Ground state of 8 particles with the Riesz repulsion 1/r² in a 3D harmonic trap

8 identical classical particles move in 3 dimensions, each with the energy U = ρ²/2 at distance ρ from the centre. Each of the 28 pairs adds v = 1/r², with r the straight-line distance. Enclose the lowest energy E₀ over all configurations.

Bounds are rounded outwards (lower ones down, upper ones up). Gaps come from the printed bounds.

The tangent in r² at r = 2.01 gives v ≥ 0.49503 − 0.061266r² (rounded outwards). As Σ_pairs r² ≤ 8 Σρ², each particle is left with U − 0.490128ρ² ≥ 0, and E₀ ≥ 13.86.

The best of 600 numerical descents (point group D4d), with its particles grouped by ρ, and with distances and energies from the unrounded positions:
particles | ρ | nearest r | ΣU | Σv within
8 | 1.376 | 1.617 | 7.573 | 7.573
The total, verified and rounded up, gives E₀ ≤ 15.146.

Let K(x, x′) = Σ_m K_m(ρ, ρ′) P_m(cos γ), with Legendre polynomials of the angle γ at the centre. If each K_m is a positive semidefinite form in a few functions of ρ, then Σ_ij K, with i = j included, is a sum of squares. Subtracting it and sharing the one-body terms among the pairs gives E₀ ≥ 28 min [v − 2K(x, x′) + W(x) + W(x′)] with W = [U − K(x, x)]/7. With functions adapted to the trial configuration above, a semidefinite program picks K at sampled positions, and the minimum is then bounded rigorously on small cells, and far out by the growth of U. Its dual, the relaxed optimum, is a pair distribution that no configuration need have. The table gives its (uncertified) particle count and mean ρ. Gaps are relative to 8a|v′(a)| = 6.10, with a = 1.62 the median nearest distance.
functions for m = 0, 1, … | relaxed optimum | lower bound | gap | seconds
3 1 | 8 at 1.33 | 13.99 | 19% | 5.9
3 1 1 1 | 8 at 1.3 | 14.637 | 8.3% | 6.5
4 2 2 1 1 | 8 at 1.37 | 15.099 | 0.77% | 8.3
4 3 2 2 1 1 1 | 8 at 1.38 | 15.098 | 0.79% | 7.1
5 3 3 3 2 2 1 1 1 | 8 at 1.37 | 15.109 | 0.61% | 8.9
Where the bound falls, the larger basis gained less than was lost in solving and verifying.

A harmonic costs nothing on a thin shell where its own sum vanishes. On the trial's largest row, the unrounded angles give Σ_ij P_m(cos γ) = 0, 0.08, 0, 8.6, 22.16, 4.35, 4.26, 1.84 for m = 1 to 8. Of the best kernel's gap of 0.037 (with shares from unrounded values), 67% is the trial's Σ_ij K, led by m = 7 (44%) and m = 2 (23%). Passing from sampled positions to whole cells loses 3%, and the rest is pairs above the minimum.

In all, 15.109 ≤ E₀ ≤ 15.146, a gap of 0.61% against the tangent's 21%.